The ground-state spin of spins 3/2 on a pair of butterflies sharing a wing tip

All 7 sites have spin s = 3/2. H = Σ J Sᵢ·Sⱼ over 10 bonds:
J = 3 on 1–2, 5–6
J = 1 on 1–3, 1–4, 2–3, 2–4, 4–5, 4–6, 5–7, 6–7
Without diagonalizing, which total spin from 1/2 to 21/2 has the least energy E(S)? M is the total Sᶻ.

Bounds are rounded outwards (lower ones down, upper ones up). Differences and the percentage come from the printed bounds.

Lieb–Mattis fails on the loop 1–2–3–1, with its 3 antiferromagnetic bonds. A best collinear state turns 2, 5 down and frustrates 1–3, 1–4, 4–6, 6–7, for an energy −31.5 + 2×9 = −13.5 and |M| = 9/2. Others tie with it at |M| = 3/2.

S(A) sums the spins on the sites A, and a ⊗ b → c gives the sizes of two spins and of their sum. In a coupled state Sᵢ acts as gᵢS(A) (projection theorem), with g = 1 at first. Joining A to B adds the energy K times the product S(A)·S(B), where K = Σ J gᵢgⱼ over the bonds between them:
  Align S(4,7) to 3: g = 1/2.
  S₁ with S₂, 3/2 ⊗ 3/2 → 1: product (2 − 3.75 − 3.75)/2 = −2.75, K = 3, energy −8.25; g scales by 1/2 and 1/2.
  S₅ with S₆, 3/2 ⊗ 3/2 → 1: product (2 − 3.75 − 3.75)/2 = −2.75, K = 3, energy −8.25; g scales by 1/2 and 1/2.
  S(4,7) with S(5,6), 3 ⊗ 1 → 2: product (6 − 12 − 2)/2 = −4, K = 4×1×(1/2)×(1/2) = 1, energy −4; g scales by (12 − 4)/6 = 4/3 and −1/3.
  S₃ with S(4,5,6,7), 3/2 ⊗ 2 → 7/2: product (15.75 − 3.75 − 6)/2 = 3, K = 0, energy 0; g scales by (3.75 + 3)/15.75 = 3/7 and 4/7.
  S(1,2) with S(3…7), 1 ⊗ 7/2 → 5/2: product (8.75 − 2 − 15.75)/2 = −4.5, K = 2×1×(3/7)×(1/2) + 2×1×(8/21)×(1/2) = 17/21, energy −51/14.
So min E ≤ −2×8.25 − 4 − 51/14 = −169/7, with S = 5/2. A matrix-product state certifies E(5/2) ≤ −24.372. Any sector with a lower bound above that is out.

Split H − 3M into solvable pieces, whose minima add up to a lower bound. M′ is a piece's own M:
  S₁·S₂ is least at 3/2 ⊗ 3/2 → 0: −3.75; likewise S₅·S₆
  0.5 S(1,2,3)² − 1.5M′ is least at spin 1/2: 0.5×0.75 − 1.5×(1/2) = −0.375; likewise S(5,6,7)²
  0.5 S(1,2,4)² − 1.5M′ is least at spin 1/2: 0.5×0.75 − 1.5×(1/2) = −0.375; likewise S(4,5,6)²
Bonds in several pieces get their full J: 3×1 = 3 on 1–2 (and bonds equivalent by symmetry). The pieces' fields total 2×1.5 = 3 on 1, 2, 4, 5, 6; 1.5 on 3, 7. The field missing on single spins costs at most 2×1.5×(3/2) = 4.5. Subtract the squares' s(s+1) terms, 22.5. The sum is −2×3.75 − 2×0.375 − 2×0.375 − 4.5 − 22.5 = −36, so at M = S, E(S) ≥ −36 + 3S. That reaches −24.372 at S ≈ 3.88, and excludes S ≥ 9/2.

A moment bound minimizes ⟨H⟩ requiring only ⟨O†O⟩ ≥ 0 for spin polynomials O of a given degree (at degree 3, scalars and vectors on connected sites), and that S² acts as S(S+1) in the moments used. Optimality adds two facts about a sector's lowest state: ⟨[H, Sᵢ·Sⱼ×Sₖ]⟩ = 0, and ⟨[O, [H, O]]⟩ ≥ 0 for O = Σ c Sᵢ·Sⱼ. Certified bounds on E(S) (costs are for S = 5/2), with a dash where one wasn't run:
S | multiplets | degree 1 (7 moments, <0.1 s) ≥ | degree 2 (61, <0.1 s) ≥ | + optimality (61, 0.1 s) ≥ | + degree 3 (182, 0.2 s) ≥ | trial ≤
1/2 | 210 | −25.527 | −23.626 | – | – | –
3/2 | 364 | −26.563 | −24.071 | −24.046 | −23.919 | −23.818
5/2 | 426 | −27.446 | −24.479 | −24.454 | −24.386 | −24.372
7/2 | 400 | −27.089 | −24.246 | −24.240 | −24.106 | −23.499
The spins not listed are already excluded.

Degree 1 removes none; degree 2 removes S = 1/2, 3/2 and 7/2. E(5/2) is enclosed to 0.014 (0.057% of 24.372). So the ground state has S = 5/2, and not the collinear 3/2 or 9/2. The lowest level of another spin lies between −24.106 + 24.372 = 0.266 and −23.818 + 24.386 = 0.568 higher. In H − hM, no higher spin crosses before h = 0.266.

Uncertified mean ⟨Sᶻᵢ⟩ at M = S = 5/2 in the last relaxation (trial state in brackets): −0.31 (−0.33) on {1,2,5,6}, 1.26 (1.31) on {3,7}, 1.22 (1.21) on {4}. Over all sites they add up to M, apart from rounding.